A four-state model of the electric field gradient at O5 in acrylamide, bounded by hand

Acrylamide, C₃H₅NO, is the planar all-trans zigzag CH₂–CH–C(O)–NH₂, numbered 1 to 4 in that order, with O5 on C3. Its chain bonds lie in the yz plane at ±30° to +y, with the even atoms towards +z, and all its angles are 120°. It has C1–C2 = 1.34, C2–C3 = 1.50, C3–N4 = 1.36, C3–O5 = 1.22, C–H = 1.09 and N–H = 1.01 Å. Take the Coulomb Hamiltonian Ĥ of 6 π electrons (32 more are frozen) in 5 orbitals: π₁² π₂² π₃² of Hartree–Fock (RHF) in cc-pVDZ, and the 2 virtual π combinations closest to the STO-3G space. A is the electric field gradient at O5, Σq(3x² − r²)/r⁵ over all other charges q, about that nucleus (in a.u.).

Keep only the RHF determinant Φ and the normalized parts π₃² → π₄² of ĤΦ, π₂ → π₄ of AΦ and π₂ π₃ → π₄ π₅ of ĤΦ. In that order, rounding defines a finite model. With rows separated by semicolons, the energy above Φ's, in 0.01 Eh, is
H = [0, 8, 0, 7; 8, 67, 4, −12; 0, 4, 43, −2; 7, −12, −2, 102],
and A = 0.6858 + 0.01B, with
B = [0, 0, 109, 0; 0, −11, 0, 0; 109, 0, 14, 61; 0, 0, 61, 2].
Enclose ⟨B⟩ in the lowest eigenvector ψ of H, whose eigenvalue is E₀. Bounds are rounded outwards.

The bounds on s² and 2sΔ, and the second proof's energy U, are rounded up before they are used. Widths and the percentage come from the printed numbers.

Without its first row and column, H has Gershgorin discs that start at 67 − 4 − 12 = 51, 43 − 4 − 2 = 37 and 102 − 12 − 2 = 88. By interlacing, its second eigenvalue is at least β = 37. The discs of B give −156 ≤ B ≤ 184. A trial vector with mean energy U and variance σ² is within an angle of ψ whose sine s obeys s² ≤ σ²/(σ² + (β − U)²). If B has mean b and variance Δ² in it, splitting ψ along and across it gives b − 2sΔ − s²(b + 156) ≤ ⟨B⟩ ≤ b + 2sΔ + s²(184 − b).

Φ itself has U = b = 0, σ² = 8² + 7² = 113 and Δ² = 109² = 11881. So s² ≤ 113/(113 + 37²) ≈ 0.0763, 2sΔ ≤ 60.3, and ⟨B⟩ lies in [−73, 75].

First-order perturbation theory gives (1, −8/67, 0/43, −7/102), and 20 times that rounds to v = (20, −2, 0, −1). Then v·v = 405, Hv = (−23, 38, −6, 62) and Bv = (0, 22, 2119, −2), so U = −598/405 ≈ −1.4765, σ² = 5853/405 − U² ≈ 12.272, b = −42/405 ≈ −0.104 and Δ² = 4490649/405 − b² ≈ 11090. So s² ≤ 12.272/(12.272 + 38.477²) ≈ 0.00823, 2sΔ ≤ 19.2, and ⟨B⟩ lies in [−21, 21].

Correcting each entry but the first by its residual over H_ii − U gives (20, −2 − 35/68.5, 6/44.5, −1 − 60.5/103.5), and 5 times that rounds to v = (100, −13, 1, −8). Then v·v = 10234, Hv = (−160, 29, 7, 38) and Bv = (109, 143, 10426, 45), so U = −16674/10234 ≈ −1.6292750, σ² = 27934/10234 − U² ≈ 0.074992, b = 19107/10234 ≈ 1.867 and Δ² = 108735831/10234 − b² ≈ 10620. So s² ≤ 0.074992/(0.074992 + 38.629²) ≈ 5.03×10⁻⁵, 2sΔ ≤ 1.47, and ⟨B⟩ lies in [0.3, 3.4].

A second proof needs no gap. If H + λB − L is positive, its mean in ψ gives λ⟨B⟩ ≥ L − E₀ ≥ L − U, with U = −1.62927 from the last v. Each L is just under the lowest eigenvalue of H + λB, found numerically, at the best of 12 round λ of each sign. For λ = 0.002 and L = −1.62821 that matrix is [1.62821, 8, 0.218, 7; 8, 68.60621, 4, −12; 0.218, 4, 44.65621, −1.878; 7, −12, −1.878, 103.63221]. Eliminating from the last row up, exactly but shown rounded, leaves [1.155384, 8.810559, 0.344852; 8.810559, 67.216681, 3.782539; 0.344852, 3.782539, 44.622177], then [1.152719, 8.781326; 8.781326, 66.896042], and finally 1.152719 − 8.781326²/66.896042 ≈ 1×10⁻⁵. All pivots are positive, so ⟨B⟩ ≥ (−1.62821 + 1.62927)/0.002 = 0.53.

For λ = −0.002 and L = −1.63409 that matrix is [1.63409, 8, −0.218, 7; 8, 68.65609, 4, −12; −0.218, 4, 44.60609, −2.122; 7, −12, −2.122, 103.63009]. Eliminating from the last row up, exactly but shown rounded, leaves [1.161254, 8.810575, −0.074663; 8.810575, 67.266532, 3.75428; −0.074663, 3.75428, 44.562638], then [1.161129, 8.816866; 8.816866, 66.950244], and finally 1.161129 − 8.816866²/66.950244 ≈ 1×10⁻⁵. All pivots are positive, so ⟨B⟩ ≤ (−1.63409 + 1.62927)/(−0.002) = 2.41.

The second proof's interval is 1.6 times narrower than the first proof's best. Together they put ⟨B⟩ in [0.53, 2.41], and this model's ⟨A⟩ in [0.6911, 0.7099] a.u. Diagonalization (uncertified) gives E₀ = −1.63019, a second eigenvalue of 42.4 against β = 37, and ⟨B⟩ = 1.469, of whose size the width is 128%. With all ¹A′ states of these orbitals, ⟨A⟩ would be 0.932; the bounds cover neither the truncation nor the rounding.